Saturation field of competing exchange on the line graph of the martini lattice, J = (1, −1, 0.4)

Spins 1/2 sit on the infinite line graph of the martini lattice (a site on each of its bonds, with two sites joined if those bonds meet). Its 2D cell has six sites (A1 to A3, B1 to B3), and A2(1,−1) is A2 shifted by (1,−1) cells. Each cell's twelve bonds form three symmetry classes:
class 1, J₁ = 1: A1–B1, A1–B2, A2–B1, A2–B3, A3–B2, A3–B3 (making hexagons)
class 2, J₂ = −1: B1–B2, B1–B3, B2–B3 (making triangles)
class 3, J₃ = 0.4: A1–A2(1,−1), A1–A3(0,−1), A2–A3(−1,0) (making triangles)
H = Σ J Sᵢ·Sⱼ − h Σ Sᶻᵢ counts each bond once, with ħ = 1. Bound h*, the least h at which the fully polarized state is a ground state.

Bounds are rounded outwards (lower ones down, upper ones up), and a tiny safety margin can shift even round values. Gaps come from the printed bounds.

Let p₁, p₂, p₃ average the singlet projector Π = 1/4 − S·S by class, and n average ν = 1/2 − Sᶻ. A cell's energy exceeds the polarized state's by −6p₁ + 3p₂ − 1.2 p₃ + 6hn. Since 0 ≤ Πᵢⱼ ≤ νᵢ + νⱼ, and the antiferromagnetic couplings sum to 2.8 at A1 and 2 at B1, h* ≤ 2.8.

Give a magnon, or one flipped spin, the amplitudes u = 8, 6, 6, −5, −5, −5 on A1, A2, A3, B1, B2, B3, changing sign with each step along the second axis. A bond's Π is then (Δu)²/2, and by class Σ(Δu)² is 4 × 11² + 2 × 13² = 822, 0 and 2 × 14² = 392. So h* ≥ (822 + 0.4 × 392)/(2 × 211) = 2447/1055 > 2.319.

This optimized state lies below the polarized one for h under its entry, by interval arithmetic.
state | h* ≥
one magnon, with Bloch phases (120°, −120°) per cell | 2.344
A search for compact bound states of two, three or four magnons found none that beats one magnon.

Spread the coefficients of −6p₁ + 3p₂ − 1.2 p₃ + 6hn over a cluster to make an operator W, perhaps with added terms whose weights cancel over equivalent places. If W ≥ 0, then summing its symmetry copies shows that no state lies below the polarized one, so h* ≤ h. Here is one of 12 clusters tried with tuned weights, the best trade-off of bound and simplicity in its size range:
I, A1 with its four neighbours: A1, A3(0,−1), A2(1,−1), B1, B2
The table has the best h at which a search by Newton's method certified each, to 0.001, with the number of free weights in brackets.
cluster | sites | equal weights | tuned weights | added pair terms | added three-site terms | gap relative to 2.344 | seconds
I | 5 | 4.323 | 2.345 (2) | 2.345 (4) | 2.345 (5) | 0.043% | 0.4

At h = 2.35, number the sites of I from 1 to 5 and share out these weights evenly:
Π, class 1, total −6: −6 over 1–4, 1–5
Π, class 2, total 3: 3 over 4–5
Π, class 3, total −1.2: −0.8 over 1–2, 1–3; −0.4 over 2–3
ν, A sites, total 7.05: 5.84 over 1; 1.21 over 2, 3
ν, B sites, total 7.05: 7.05 over 4, 5
With 1 to 5 flipped spins, W's lowest levels are 0.0050, 0.28, 1.2, 4.0, 14. Interval Cholesky factorization proves W ≥ 0.0049 outside the polarized state, where it vanishes, so h* ≤ 2.35. The table's 2.345 comes from a separate certificate at that h, with the weights tuned to seven decimals.

The best upper bound is the table's entry for I with tuned weights, whose certificate isn't printed. So 2.344 ≤ h* ≤ 2.345. The two sides are only 0.001 apart.